Bound states of a waveguide junction with three leads

· · A · · · ·
· · B C D · ·
↑ · E · F · ↑
G H I J K L M
· N O · P · ↓

The lettered columns are 2, 1, 2, 2, 1, 1 and 1 wide, and the rows, from the top, 1, 1, 1, 2 and 2 high. Each arrow continues its row or column to infinity. With hard walls, bound the eigenvalues λₙ of −∇² below the continuum.

Bounds are rounded outwards (lower ones down, upper ones up). Gaps and binding energies come from the printed numbers.

The leads are 1 and 2 wide, so the continuum's edge is π²/4 = 2.467401. Hersch's method gives each shared border its own number p, and adds p∫ψ² over that border to the energy on one side and −p∫ψ² on the other, which changes nothing in total. Each piece then separates into intervals with these Robin coefficients at their ends (∞ at walls), and λ₁ is at least the lowest piece's level. The table gives each interval's two coefficients and its ground state, with rounded constants and coordinates measured within the piece, and adds up the exact levels, each rounded down.

piece | x ends: ground state | y ends: ground state | level ≥
A | (∞, ∞): sin(πx/2) | (−1.4, ∞): sinh(1.14(1−y)) | 2.467 − 1.301 = 1.166
B | (∞, 2.9): sin(1.35x) | (−0.9, 1.4): sinh(0.809(1−y) + 0.66) | 1.829 − 0.656 = 1.173
C | (−2.9, −1.4): cosh(2.90(2−x) − 0.53) | (∞, ∞): sin(πy) | −8.411 + 9.869 = 1.458
D | (1.4, ∞): sin(2.15(1−x)) | (−1.9, ∞): sinh(1.80(1−y)) | 4.615 − 3.236 = 1.379
E | (∞, ∞): sin(πx/2) | (−1.1, 0.9): cosh(1.13(1−y) + 1.1) | 2.467 − 1.269 = 1.198
F | (∞, ∞): sin(πx) | (−2.9, 1.9): cosh(2.90(1−y) + 0.78) | 9.869 − 8.432 = 1.437
G | (∞, −0.6): sinh(0.395x) | (∞, 1.16): sin(1.17y) | −0.157 + 1.380 = 1.223
H | (0.6, −0.4): sinh(0.194x + 0.33) | (0.7, ∞): sin(1.07(2−y)) | −0.038 + 1.153 = 1.115
I | (0.4, 1.1): cos(0.738x − 0.50) | (0.4, 1.1): cos(0.738y − 0.50) | 0.544 + 0.544 = 1.088
J | (−1.1, 0.6): cosh(1.11(2−x) + 0.61) | (∞, ∞): sin(πy/2) | −1.228 + 2.467 = 1.239
K | (−0.6, 1.1): sinh(0.371(1−x) + 0.35) | (2.9, 2.9): sin(1.18y + 0.39) | −0.138 + 1.400 = 1.262
L | (−1.1, 1.1): exp(−1.1x) | (∞, ∞): sin(πy/2) | −1.210 + 2.467 = 1.257
M | (−1.1, ∞): sinh(0.553(1−x)) | (2.96, 2.96): sin(1.19y + 0.38) | −0.307 + 1.413 = 1.106
N | (∞, −0.4): sin(1.26x) | (∞, −0.7): sinh(0.570y) | 1.598 − 0.326 = 1.272
O | (0.4, ∞): sin(0.979(2−x)) | (∞, −0.4): sin(0.380y) | 0.959 + 0.144 = 1.103
P | (∞, ∞): sin(πx) | (∞, −2.9): sinh(2.90y) | 9.869 − 8.410 = 1.459

The lead at G, with p = −1.16, has π²/4 − 1.16² ≥ 1.121 and the leads at M, with p = −2.96, have π² − 2.96² ≥ 1.108. So λ₁ ≥ 1.088.

Cutting off a lead 1.5 widths down with a Robin wall of coefficient κ leaves a tail that costs at least its threshold minus κ². So λₙ is at least the smaller of that and the cut region's n-th level, which finite elements bound by Lehmann–Goerisch. The same functions, with tails that decay at the rate κ, give upper bounds. Binding is the edge minus the upper bound.

n | widest lead's κ | lower | upper | binding/edge | gap/binding
1 | 1.096 | 1.26545 | 1.26548 | 48.7% | 0.0025%
2 | 0.3935 | 2.31238 | 2.31244 | 6.28% | 0.039%
3 | 0.1939 | 2.42971 | 2.42977 | 1.53% | 0.16%

Neumann cuts at the arrows' tails (Robin ones in narrower leads) leave level 4 at or above 2.570, so exactly three levels lie below the edge. The maps give the trial probabilities in percent (uncertified), with the sign of ψ, or ± where both signs matter.

n = 1, with under 1% in the leads:
 ·  · <1  ·  ·  ·  ·
 ·  · <1 <1 <1  ·  ·
 ·  ·  3  · <1  ·  ·
 3 14 52  3 <1 <1 <1
 ·  5 20  · <1  ·  ·

n = 2, with 18% in the leads:
  ·   ·  <1   ·   ·   ·   ·
  ·   ·  −1  <1  <1   ·   ·
  ·   ·  −3   ·  <1   ·   ·
+28  +8 −10 −16  −9  −4  −1
  ·  +1  ±1   ·  <1   ·   ·

n = 3, with 26% in the leads:
  ·   ·  <1   ·   ·   ·   ·
  ·   ·  +1  <1  <1   ·   ·
  ·   ·  +1   ·  <1   ·   ·
+14  ±2  ±3 +14 +16  +8  +1
  ·  −3 −11   ·  <1   ·   ·